Ground-state bootstrap of a soft mode with two components

On the whole of ℝ², with ħ = 1, H = ½(p_x² + p_y²) + V and
  V = −0.25(x² + y²) + (x² + y²)² + 2x²y².
Bound the ground energy E₀ on both sides.

Bounds, including derived ones, are rounded outwards (lower ones down, upper ones up). Widths, growth factors and percentages come from the printed numbers, and keep two significant digits.

Expanded, V = x⁴ + 4x²y² + y⁴ − 0.25x² − 0.25y². The ground state is invariant under y → −y, x → −x and (x, y) → (y, x). The partial derivatives of V are
  V_x = 4x³ + 8xy² − 0.5x
  V_y = 8x²y + 4y³ − 0.5y
Stationarity, ⟨[H, O]⟩ = 0, gives
  O = xp_x: ⟨p_x²⟩ = 4⟨x⁴⟩ + 8⟨x²y²⟩ − 0.5⟨x²⟩
So E₀ = ⟨ε⟩, with ε = 3x⁴ + 12x²y² + 3y⁴ − 0.5x² − 0.5y².

Every state has ⟨O†O⟩ ≥ 0, and the ground state also has ⟨O†[H, O]⟩ ≥ 0, as O cannot lower its energy. For O = ∂_x + W, with a polynomial W, these are ⟨P⟩ ≥ 0 and ⟨N⟩ ≥ 0, where
  P = xV_x + W² − W_x, N = ½V_xx − 2WV_x + 0.5|∇W|², and likewise in the other variables.

From below:
  O = ∂_x + 1.5x: P₁ = 4x⁴ + 8x²y² + 1.75x² − 1.5
  O = ∂_y + 1.5y: P₂ = 8x²y² + 4y⁴ + 1.75y² − 1.5
  ε − 0.5P₁ − 0.5P₂ = x⁴ + 4x²y² + y⁴ − 1.375x² − 1.375y² + 1.5
This equals 1 + 2.02x²y² + vᵀGv, where the positive pivots of G's Gaussian elimination show that it is a sum of squares:
  v = (y², x², 1), G = [1, 0.99, −0.6875; 0.99, 1, −0.6875; −0.6875, −0.6875, 0.5], pivots ≈ 1.0, 0.020, 0.025
Hence E₀ ≥ 1.

From above:
  O = ∂_x + 3x: N₃ = −24x⁴ − 48x²y² + 9x² + 4y² + 4.25
  O = ∂_y + 3y: N₄ = −48x²y² − 24y⁴ + 4x² + 9y² + 4.25
  −ε − 0.16N₃ − 0.16N₄ = 0.84x⁴ + 3.36x²y² + 0.84y⁴ − 1.58x² − 1.58y² − 1.36
This equals −2.13 + 1.7x²y² + vᵀGv:
  v = (y², x², 1), G = [0.84, 0.83, −0.79; 0.83, 0.84, −0.79; −0.79, −0.79, 0.77], pivots ≈ 0.84, 0.020, 0.023
Hence E₀ ≤ 2.13.

From below:
  O = ∂_x + 1.24x + 0.594x³ + 1.18xy²: P₅ = 0.352836x⁶ + 1.40184x⁴y² + 1.3924x²y⁴ + 5.47312x⁴ + 10.9264x²y² − 0.7444x² − 1.18y² − 1.24
  O = ∂_x + 1.24x + 0.596x³ + 1.18xy²: N₆ = −4.768x⁶ − 18.976x⁴y² − 18.88x²y⁴ − 7.725528x⁴ − 13.76536x²y² + 0.6962y⁴ + 9.45712x² + 5.4632y² + 0.5188
  O = ∂_y + 1.24y + 1.18x²y + 0.594y³: P₇ = 1.3924x⁴y² + 1.40184x²y⁴ + 0.352836y⁶ + 10.9264x²y² + 5.47312y⁴ − 1.18x² − 0.7444y² − 1.24
  O = ∂_y + 1.24y + 1.18x²y + 0.596y³: N₈ = −18.88x⁴y² − 18.976x²y⁴ − 4.768y⁶ + 0.6962x⁴ − 13.76536x²y² − 7.725528y⁴ + 5.4632x² + 9.45712y² + 0.5188
  ε − 0.605P₅ − 0.0448N₆ − 0.605P₇ − 0.0448N₈ = 0.00014062x⁶ + 0.0054336x⁴y² + 0.0054336x²y⁴ + 0.00014062y⁶ + 0.0036762944x⁴ + 0.012432256x²y² + 0.0036762944y⁴ − 0.004168336x² − 0.004168336y² + 1.45391552
This equals 1.452 + 0.006x²y² + Σ vᵀGv:
  v = (y², x², 1), G = [0.0036762944, 0.003216128, −0.002084168; 0.003216128, 0.0036762944, −0.002084168; −0.002084168, −0.002084168, 0.00191552], pivots ≈ 0.0037, 8.6×10⁻⁴, 6.6×10⁻⁴
  v = (xy², x³), G = [0.0056336, −0.0002832; −0.0002832, 0.00014062], pivots ≈ 0.0056, 1.3×10⁻⁴
  v = (y³, x²y), G = [0.00014062, −0.0001; −0.0001, 0.006], pivots ≈ 1.4×10⁻⁴, 0.0059
Hence E₀ ≥ 1.452.

Give weight 1 to x and y and weight 2 to each momentum. Both conditions, for all O up to a total weight, and stationarity, for products of two such O, form a semidefinite program in the moments. Its least and greatest ⟨H⟩ bound E₀, and its duals are checked exactly. The width between the bounds is relative to the zero-point energy, E₀ − min V ≈ 1.48.

constraints | free moments | lower | upper | width | seconds
⟨V⟩ with position moments only | 3 | −0.0157 | none | — | 0.02
weight 2, without ⟨O†[H, O]⟩ ≥ 0 | 3 | 1.02 | none | — | 0.02
weight 2 (8 operators) | 3 | 1.02 | 2.11 | 0.74 | 0.05
weight 3 (16 operators) | 6 | 1.4609 | 1.522 | 0.041 | 0.09
weight 4 (30 operators) | 10 | 1.465612 | 1.4667 | 7.4×10⁻⁴ | 0.1
weight 5 (50 operators) | 15 | 1.46563702 | 1.4656385 | 1.0×10⁻⁶ | 0.2
weight 6 (80 operators) | 21 | 1.46563707 | 1.46563709 | 1.4×10⁻⁸ | 0.5

Trial states give E₀ ≤ 1.484 (Hartree product) and E₀ ≤ 1.46563708 (44 oscillator states a variable). The bootstrap's upper bound passes the first at weight 4.

With constraints left out at weight 4, each bound's distance from the opposite end of the best interval, [1.46563707, 1.46563708], grows by the factor in brackets:

restriction | lower | upper
momenta appear in no product | 1.454 (×460) | 2.11 (×610)
no product of two momenta | 1.46543 (×8.3) | 1.4667 (×1.0)
no O above weight 2 mixes variables | 1.447 (×740) | 1.557 (×86)
⟨O†[H, O]⟩ ≥ 0 only to weight 3, stationarity kept | 1.4609 (×190) | 1.522 (×53)
⟨O†O⟩ only to weight 3 | 1.4611 (×180) | 1.485 (×18)

The same constraints bound other means. The further columns are uncertified.

mean of | certified at weight 4 | a loose optimum at weight 2, without ⟨O†[H, O]⟩ ≥ 0 | Hartree product state
x² | [0.25067, 0.25144] | 0.34 | 0.25
x²y² | [0.05461, 0.05506] | 0 within 10⁻⁴ | 0.060
x⁴ | [0.17609, 0.17696] | 0.23 | 0.17
p_x² | [1.01897, 1.01959] | 0.74 | 1.03

O = x − 0.07x³ − 0.13xy² has zero mean, ⟨O[H, O]⟩ ≤ 0.4236 and ⟨O²⟩ ≥ 0.2138, so E₁ − E₀ ≤ 1.982 (diagonalization gives 1.972). A Gaussian with variances 0.24 and 0.24 gives E₀ ≤ 1.4977, above the best upper bound by 2.2% of the zero-point energy. The harmonic approximation min V + ½Σω, with min V ≈ −0.016 and ω ≈ 0.71, 1, gives 0.839, which is provably too low.